Is there a gap in a qubit chain with the move 001 ↔ 100?

Each site of an infinite chain has the states |0⟩, |1⟩, and H = Σhᵢ, where hᵢ acts on 3 consecutive sites as P₁ + 2P₂, with orthogonal projectors on
P₁: 3|001⟩ − |100⟩
P₂: the span of |011⟩, |110⟩, |111⟩
Bound Δ, the infimum of the positive spectrum over all finite defects and domain walls between zero-energy states.

All bounds are rounded outwards (lower ones down, upper ones up). The percentage width comes from the printed bounds, as does the percentage after “at least”, which is rounded down.

The moves conserve the count N(1). Up to period 3, the repeating patterns on which no term acts are 0 and 01.

Upper bounds. H maps a finite defect in such patterns only to other shapes and positions of it, and any positive level among these is at least Δ (z is the Bloch phase per step, tried at ±1). A search of hundreds of defects for low levels gave this example:
- …000 1 000… only hops, in steps of 2. On it 10H = 10 − 3z − 3z⁻¹. At z = 1 this is 2/5.

On 4 sites, h₁+h₂ splits the strings on which it acts into connected classes:
0001 0100 (and 1 more with this spectrum): [[9,−3], [−3,1]]/10, eigenvalues 0, 1
0011 1001 1100: [[29,−3,0], [−3,10,−3], [0,−3,21]]/10, characteristic polynomial 100x³ − 600x² + 1091x − 564, eigenvalues 0.882, 2.17, 2.95
0110 (and 3 more with this spectrum): 4
1011 (and 1 more with this spectrum): 2

On 5 sites, h₁+h₂+h₃ has these classes:
00001 00100 10000 (and 1 more with this spectrum): [[9,−3,0], [−3,10,−3], [0,−3,1]]/10, eigenvalues 0, 7/10, 13/10
00010 01000: [[9,−3], [−3,1]]/10, eigenvalues 0, 1
00011 01001 01100: [[29,−3,0], [−3,10,−3], [0,−3,41]]/10, characteristic polynomial 100x³ − 800x² + 1871x − 1126, eigenvalues 0.926, 2.94, 4.13
00110 10010 11000: [[49,−3,0], [−3,10,−3], [0,−3,21]]/10, characteristic polynomial 100x³ − 800x² + 1711x − 966, eigenvalues 0.902, 2.17, 4.92
00111 10011 11001 11100: [[49,−3,0,0], [−3,30,−3,0], [0,−3,30,−3], [0,0,−3,41]]/10, characteristic polynomial 50x⁴ − 750x³ + 4141x² − 9969x + 8829, eigenvalues 2.65, 3.22, 4.18, 4.95
01011 (and 1 more with this spectrum): 2
01101 (and 4 more with this spectrum): 4
01110 (and 3 more with this spectrum): 6

A short certificate, checked exactly, is M = 0.2{h₁,h₂} + 0.8{h₂,h₃} + {h₁,h₃} + ΣᵢΣ_P aᵢ(P) g(P) Pᵢ ≥ 0, where h = Σg(P) P:
projector | g | a₁, a₂, a₃ | g − Σa
P₁ | 1 | 0.3, 0.01, 0.32 | 0.37
P₂ | 2 | 0.9, 0.6, 0.13 | 0.37
The anticommutators have total weight 1 at each distance up to 2, as in H², and farther terms commute and have products ≥ 0. So the translates of M add up to at most H² − 0.37H, and Δ ≥ 0.37. On each class of connected states on which a term acts, M is
00001 00100 10000 (and 1 more with this spectrum): [[144,−183,45], [−183,241,−60], [45,−60,15]]/500, characteristic polynomial x(50000x² − 40000x + 273), eigenvalues 0, 0.00688, 0.793
00010 01000: [[9,−3], [−3,1]]/1000, eigenvalues 0, 1/100
00011 01001 01100: [[3149,−699,72], [−699,433,−1200], [72,−1200,5352]]/1000, eigenvalues 0.0144, 3.27, 5.65
00110 10010 11000: [[12450,−864,18], [−864,75,−129], [18,−129,1881]]/1000, eigenvalues 0.00630, 1.89, 12.5
00111 10011 11001 11100: [[12450,−1464,18,0], [−1464,3615,−825,72], [18,−825,5913,−1800], [0,72,−1800,5352]]/1000, eigenvalues 3.00, 4.08, 7.56, 12.7
01011: 13/50
01101 (and 1 more with this spectrum): 23/5
01110 (and 3 more with this spectrum): 963/50
10110 (and 1 more with this spectrum): 393/50
11010: 9/5
11011: 503/50

Lower bounds. Let εₘ be the least nonzero level of m consecutive terms with open ends. Terms more than 2 apart commute, so their products are ≥ 0, and ‖h‖ ≤ 2. Squaring the block and adding its translates, as Knabe did, then gives Δ ≥ (mεₘ − 2² × 2)/(m − 2), which no length below makes positive. More flexibly, a semidefinite program makes Σᵢⱼhᵢhⱼ/(m − |i − j|) − γΣhᵢ/m + Y⊗1 − 1⊗Y ≥ 0 on the block, where Y acts on the excited states of m − 1 terms, within each class of strings that they connect. Over all translates Y cancels and only distant products are missing, so H² ≥ γH and Δ ≥ γ.
m | largest matrix | εₘ ≥ | in the class of | unknowns in Y | γ | seconds
3 | 4 | 7/10 | 00001 | 14 | 0.399999 | 0.08
4 | 6 | 0.6611 | 000011 | – | not run | 0.02
5 | 10 | 0.5757 | 0000001 | – | not run | 0.04
6 | 15 | 0.5581 | 00000011 | – | not run | 0.07
7 | 21 | 0.5145 | 000000001 | – | not run | 0.1
8 | 35 | 0.5052 | 0000000011 | – | not run | 0.2
9 | 56 | 0.4803 | 00000000001 | – | not run | 0.4

What mattered at m = 3. Each version of that inequality is limited by a worst block state (uncertified), whose products at distance 0, 1, … add up to about the best γ, in units of its energy. With Y = 0 it has 50, ≈0, 50% of its energy on successive terms (averaged over degenerate states), whereas Y forces equal shares.
version | % of its energy in the leading parts of h | products by distance | γ
Y = 0 | P₁: 100 | 1.0000, ≈0, −0.9000 | 0.0999
full | P₁: 100 | 1.000, ≈0, −0.600 | 0.399999

So 0.399999 ≤ Δ ≤ 2/5, a width of under 0.001% of the upper bound. The level ε₉ exceeds Δ by at least 20%.